The order of the low levels of Li₂H₂⁶⁺ (60° rhombus, R = 1.25 bohr)

Two electrons move in the continuum around fixed nuclei: Li(1), H(1), Li(2) and H(2) go round a rhombus of side R, whose angle at Li(1) is 60°, where R = 1.25. In atomic units Ĥ = h₁ + h₂ + 1/r₁₂, with h = −∇²/2 − 3/r_Li(1) − 1/r_H(1) − 3/r_Li(2) − 1/r_H(2). Energies omit the nuclear repulsion, 1/1.25 + 4·3/1.25 + 9/2.165 ≈ 14.557. The point group is D2h, with Li(1) at (1.08, 0, 0), H(1) at (0, 0.63, 0), Li(2) at (−1.08, 0, 0) and H(2) at (0, −0.63, 0). Levels are numbered 1¹Ag, 2¹Ag, … in each sector. How much of their order can be proved?

Bounds are rounded outwards (lower ones down, upper ones up). Gaps come from the printed numbers.

The states of h below −2.06 are counted by the eigenvalues above 1 of its Birman–Schwinger kernel. Expanding that in 1540 Sturmians, with a bound on the rest, shows that eigenvalue number 18 is at most 0.963, so there are only 17: 5×ag + 3×b₃u + 3×b₂u + 3×b₁u + b₁g + b₂g + b₃g. Gaussian orbitals |i⟩ approximate those, and 3×ag + b₁g + b₂g + 2×b₃u + b₃g + 2×b₁u + b₂u more allow for correlation. Bounds on their residuals prove h ≥ Σ eᵢ|i⟩⟨i| − 2.06(1 − P), where P projects on all 28. These are the main ones used below, with their radius about the centre of charge, their mean inverse distance from each kind of centre (which shows where they sit) and their e:

orbital | √⟨r²⟩ | ⟨1/r_Li(1)⟩ | ⟨1/r_H(1)⟩ | e
1ag | 1.10 | 1.61 | 0.93 | −7.720
1b₃u | 1.18 | 1.78 | 0.82 | −7.451
2ag | 1.05 | 1.10 | 1.23 | −5.082
1b₂u | 1.23 | 0.74 | 1.16 | −4.522
1b₁u | 1.4 | 0.73 | 0.80 | −4.073
1b₁g | 1.7 | 0.74 | 0.70 | −3.335
3ag | 2.0 | 0.63 | 0.62 | −3.295

Without repulsion a configuration has its bare energy, the sum of its e. A state with an electron outside P is only known to lie above −7.720 − 2.06 = −9.780, a ceiling on every bound from these orbitals. Bazley's projection restores part of the repulsion: by Cauchy–Schwarz, 1/r₁₂ is at least the operator that is (Q r₁₂ Q)⁻¹ on a set Q of configurations and 0 elsewhere, so that replacement lowers every level. Here Q holds all 784 products, and the true Ĥ in the same space gives upper bounds (24 s). Each gap is relative to the level's distance below the one-electron ion at −7.718.

level | leading configuration (uncertified) | its bare energy | lower | upper | gap
1¹Ag | (1ag)² 72% | −7.720 − 7.720 = −15.440 | −14.723 | −14.710 | 0.19%
1³B₃u | 1ag 1b₃u over 99% | −7.720 − 7.451 = −15.171 | −14.656 | −14.648 | 0.12%
1¹B₃u | 1ag 1b₃u 95% | −7.720 − 7.451 = −15.171 | −13.679 | −13.533 | 2.5%
2¹Ag | (1b₃u)² 67% | −7.451 − 7.451 = −14.902 | −13.599 | −13.458 | 2.5%
1³Ag | 1ag 2ag 99% | −7.720 − 5.082 = −12.802 | −12.050 | −12.029 | 0.49%
2³B₃u | 1b₃u 2ag 99% | −7.451 − 5.082 = −12.533 | −11.801 | −11.781 | 0.49%
3¹Ag | 1ag 2ag 92% | −7.720 − 5.082 = −12.802 | −11.798 | −11.687 | 2.8%
2¹B₃u | 1b₃u 2ag 93% | −7.451 − 5.082 = −12.533 | −11.577 | −11.469 | 2.9%
1³B₂u | 1ag 1b₂u 98% | −7.720 − 4.522 = −12.242 | −11.575 | −11.553 | 0.57%
1¹B₂u | 1ag 1b₂u 96% | −7.720 − 4.522 = −12.242 | −11.496 | −11.450 | 1.2%
1³B₁g | 1b₃u 1b₂u 97% | −7.451 − 4.522 = −11.973 | −11.307 | −11.284 | 0.64%
1¹B₁g | 1b₃u 1b₂u 94% | −7.451 − 4.522 = −11.973 | −11.299 | −11.270 | 0.82%
1³B₁u | 1ag 1b₁u 97% | −7.720 − 4.073 = −11.793 | −11.154 | −11.141 | 0.38%
1¹B₁u | 1ag 1b₁u 95% | −7.720 − 4.073 = −11.793 | −11.088 | −11.067 | 0.63%
1³B₂g | 1b₃u 1b₁u 93% | −7.451 − 4.073 = −11.524 | −10.896 | −10.885 | 0.35%
1¹B₂g | 1b₃u 1b₁u 87% | −7.451 − 4.073 = −11.524 | −10.894 | −10.881 | 0.41%
2³Ag | 1ag 3ag 94% | −7.720 − 3.295 = −11.015 | −10.510 | −10.496 | 0.50%
4¹Ag | 1ag 3ag 89% | −7.720 − 3.295 = −11.015 | −10.478 | −10.455 | 0.84%
2³B₁g | 1ag 1b₁g 96% | −7.720 − 3.335 = −11.055 | −10.428 | −10.398 | 1.1%

The same calculation puts every other level at −10.367 or above, so exactly 10·1 + 9·3 = 37 states lie lower, counting each level's spin and spatial degeneracy. The proved order is 1¹Ag < 1³B₃u < {1¹B₃u, 2¹Ag} < 1³Ag < {2³B₃u, 3¹Ag} < {2¹B₃u, 1³B₂u, 1¹B₂u} < {1³B₁g, 1¹B₁g} < 1³B₁u < 1¹B₁u < {1³B₂g, 1¹B₂g} < 2³Ag < 4¹Ag < 2³B₁g, with chains of overlapping enclosures in braces. Within braces, 1³B₂u lies below 1¹B₂u. Repulsion puts 4¹Ag below 2³B₁g, although 1ag 3ag starts 0.040 above 1ag 1b₁g.

Separate Temple–Lehmann bounds with correlated Gaussians narrow 1¹Ag to [−14.710820, −14.710788], 1³B₃u to [−14.6489619, −14.6489374], 1¹B₃u to [−13.545256, −13.545099] and 2¹Ag to [−13.469741, −13.469650]. That sharpens the order to 1¹Ag < 1³B₃u < 1¹B₃u < 2¹Ag < 1³Ag < {2³B₃u, 3¹Ag} < {2¹B₃u, 1³B₂u, 1¹B₂u} < {1³B₁g, 1¹B₁g} < 1³B₁u < 1¹B₁u < {1³B₂g, 1¹B₂g} < 2³Ag < 4¹Ag < 2³B₁g. Within braces, 1³B₂u lies below 1¹B₂u.

Where one configuration makes up at least half of both a triplet and a singlet of the same symmetry, the best of these enclosures test Hund's rule. The means are those of the pure configuration in each spin:

configuration | levels | ⟨r₁₂⟩ | ⟨1/r₁₂⟩ | singlet − triplet | lower level
1ag 1b₃u | 1³B₃u, 1¹B₃u | 2.05, 0.766 | 0.524, 1.79 | [1.1036814, 1.1038629] | triplet
1ag 2ag | 1³Ag, 3¹Ag | 1.44, 1.33 | 0.789, 1.12 | [0.231, 0.363] | triplet
1b₃u 2ag | 2³B₃u, 2¹B₃u | 1.58, 1.30 | 0.764, 1.08 | [0.204, 0.332] | triplet
1ag 1b₂u | 1³B₂u, 1¹B₂u | 1.61, 1.47 | 0.713, 0.857 | [0.057, 0.125] | triplet
1b₃u 1b₂u | 1³B₁g, 1¹B₁g | 1.61, 1.59 | 0.717, 0.773 | [−0.015, 0.037] | undecided
1ag 1b₁u | 1³B₁u, 1¹B₁u | 1.70, 1.57 | 0.688, 0.806 | [0.053, 0.087] | triplet
1b₃u 1b₁u | 1³B₂g, 1¹B₂g | 1.70, 1.68 | 0.690, 0.753 | [−0.009, 0.015] | undecided
1ag 3ag | 2³Ag, 4¹Ag | 2.10, 2.07 | 0.561, 0.642 | [0.018, 0.055] | triplet